A sum of squares for free fermions on a graph of five sites and six bonds

The c are fermion operators, and n = c†c. There are N particles. Enclose the lowest eigenvalue E₀ of
  H = −n₂ − 3n₅ − (c†₁c₂ + c†₁c₃ + c†₂c₃ − 2c†₂c₄ + c†₃c₄ − 2c†₃c₅ + h.c.); N = 2

Bounds are rounded outwards (lower ones down, upper ones up). Unless stated otherwise, percentages come from the rounded numbers as printed.

The aim is to write the energy as a constant plus squares A†A, whose means cannot be negative. H is unchanged by complex conjugation. Average the ground state over the group that this generates, and write ≃ between operators that then have equal means. Then H ≃ −n₂ − 3n₅ − 2c†₁c₂ − 2c†₁c₃ − 2c†₂c₃ + 4c†₂c₄ − 2c†₃c₄ + 4c†₃c₅. Take
  A₁ = 8c₂ − 9c₃ + 10c₄ − 4c₅
    A₁†A₁ = 64n₂ + 81n₃ + 100n₄ + 16n₅ − (72c†₂c₃ − 80c†₂c₄ + 32c†₂c₅ + 90c†₃c₄ − 36c†₃c₅ + 40c†₄c₅ + h.c.) ≃ 64n₂ + 81n₃ + 100n₄ + 16n₅ − 144c†₂c₃ + 160c†₂c₄ − 64c†₂c₅ − 180c†₃c₄ + 72c†₃c₅ − 80c†₄c₅
  A₂ = 9c₁ − 4c₂ − 6c₃ − 2c₄ − 3c₅
    A₂†A₂ = 81n₁ + 16n₂ + 36n₃ + 4n₄ + 9n₅ − (36c†₁c₂ + 54c†₁c₃ + 18c†₁c₄ + 27c†₁c₅ − 24c†₂c₃ − 8c†₂c₄ − 12c†₂c₅ − 12c†₃c₄ − 18c†₃c₅ − 6c†₄c₅ + h.c.) ≃ 81n₁ + 16n₂ + 36n₃ + 4n₄ + 9n₅ − 72c†₁c₂ − 108c†₁c₃ − 36c†₁c₄ − 54c†₁c₅ + 48c†₂c₃ + 16c†₂c₄ + 24c†₂c₅ + 24c†₃c₄ + 36c†₃c₅ + 12c†₄c₅
  A₃ = 4c†₁ + 10c†₂ + 3c†₃ − 6c†₄ − 2c†₅
    A₃†A₃ = 165 − 16n₁ − 100n₂ − 9n₃ − 36n₄ − 4n₅ − (40c†₁c₂ + 12c†₁c₃ − 24c†₁c₄ − 8c†₁c₅ + 30c†₂c₃ − 60c†₂c₄ − 20c†₂c₅ − 18c†₃c₄ − 6c†₃c₅ + 12c†₄c₅ + h.c.) ≃ 165 − 16n₁ − 100n₂ − 9n₃ − 36n₄ − 4n₅ − 80c†₁c₂ − 24c†₁c₃ + 48c†₁c₄ + 16c†₁c₅ − 60c†₂c₃ + 120c†₂c₄ + 40c†₂c₅ + 36c†₃c₄ + 12c†₃c₅ − 24c†₄c₅
  A₄ = c†₁ + 5c†₃ + 2c†₄ − 10c†₅
    A₄†A₄ = 130 − n₁ − 25n₃ − 4n₄ − 100n₅ − (5c†₁c₃ + 2c†₁c₄ − 10c†₁c₅ + 10c†₃c₄ − 50c†₃c₅ − 20c†₄c₅ + h.c.) ≃ 130 − n₁ − 25n₃ − 4n₄ − 100n₅ − 10c†₁c₃ − 4c†₁c₄ + 20c†₁c₅ − 20c†₃c₄ + 100c†₃c₅ + 40c†₄c₅
  (Σn − 2) = −2 + n₁ + n₂ + n₃ + n₄ + n₅, whose mean is 0
Let W = A₁†A₁ + A₂†A₂ + A₃†A₃ + 2A₄†A₄ − 60(Σn − 2), and compare it with the energy term by term:
operator | coefficient in W | in 80H
c†₁c₂ | −72 − 80 = −152 | −160
c†₁c₃ | −108 − 24 + 2·(−10) = −152 | −160
c†₂c₃ | −144 + 48 − 60 = −156 | −160
c†₂c₄ | 160 + 16 + 120 = 296 | 320
c†₃c₄ | −180 + 24 + 36 + 2·(−20) = −160 | −160
c†₃c₅ | 72 + 36 + 12 + 2·100 = 320 | 320
n₂ | 64 + 16 − 100 − 60 = −80 | −80
n₅ | 16 + 9 − 4 + 2·(−100) − 60 = −239 | −240
c†₂c₅ | −64 + 24 + 40 = 0 | 0
n₃ | 81 + 36 − 9 + 2·(−25) − 60 = −2 | 0
n₄ | 100 + 4 − 36 + 2·(−4) − 60 = 0 | 0
c†₄c₅ | −80 + 12 − 24 + 2·40 = −12 | 0
n₁ | 81 − 16 + 2·(−1) − 60 = 3 | 0
c†₁c₄ | −36 + 48 + 2·(−4) = 4 | 0
c†₁c₅ | −54 + 16 + 2·20 = 2 | 0
1 | 165 + 2·130 − 60·(−2) = 545 | 0
So 80H ≃ W − 545 − 3n₁ + 2n₃ − n₅ − 8c†₁c₂ − 8c†₁c₃ − 4c†₁c₄ − 2c†₁c₅ − 4c†₂c₃ + 24c†₂c₄ + 12c†₄c₅. As ⟨W⟩ ≥ 0 and products of n's have means in [0, 1] and the other terms in [−½, ½], E₀ ≥ (−545 − 3 − 1 − 4 − 4 − 2 − 1 − 2 − 12 − 6)/80 = −29/4 = −7.25.

For an upper bound, take the state (unnormalized; a ket lists its sites' occupations, and its own creation operators stand in the order of those sites):
  |11000⟩ − |10100⟩ − |10010⟩ + 2|10001⟩ − 3|01100⟩ − |01010⟩ + 5|01001⟩ − 2|00110⟩ + |00101⟩ − 3|00011⟩ on sites 1, 2, 3, 4 and 5, with ⟨c†₁c₂⟩ = 1/4, ⟨c†₁c₃⟩ = 1/8, ⟨c†₂c₃⟩ = 3/28, ⟨c†₂c₄⟩ = −11/28, ⟨c†₃c₄⟩ = 1/56, ⟨c†₃c₅⟩ = −23/56, ⟨n₂⟩ = 9/14, ⟨n₅⟩ = 39/56
This gives −2·(1/4) − 2·(1/8) − 2·(3/28) + 4·(−11/28) − 2·(1/56) + 4·(−23/56) = −59/14 from the hopping and −9/14 − 3·(39/56) = −153/56 from the site terms. So ⟨H⟩ = −389/56 ≤ −6.9464.

Hence −7.25 ≤ E₀ ≤ −6.9464, a gap of 7.2% of the energy that the trial state gains by hopping (4.214). Numerically (uncertified) E₀ ≈ −6.9778, so the lower bound has 90% of the slack. Of the unrounded lower bound's slack in the ground state, in shares rounded to add up, the squares in turn hold 3%, under 1%, under 1%, 2%, and the leftover terms 95%.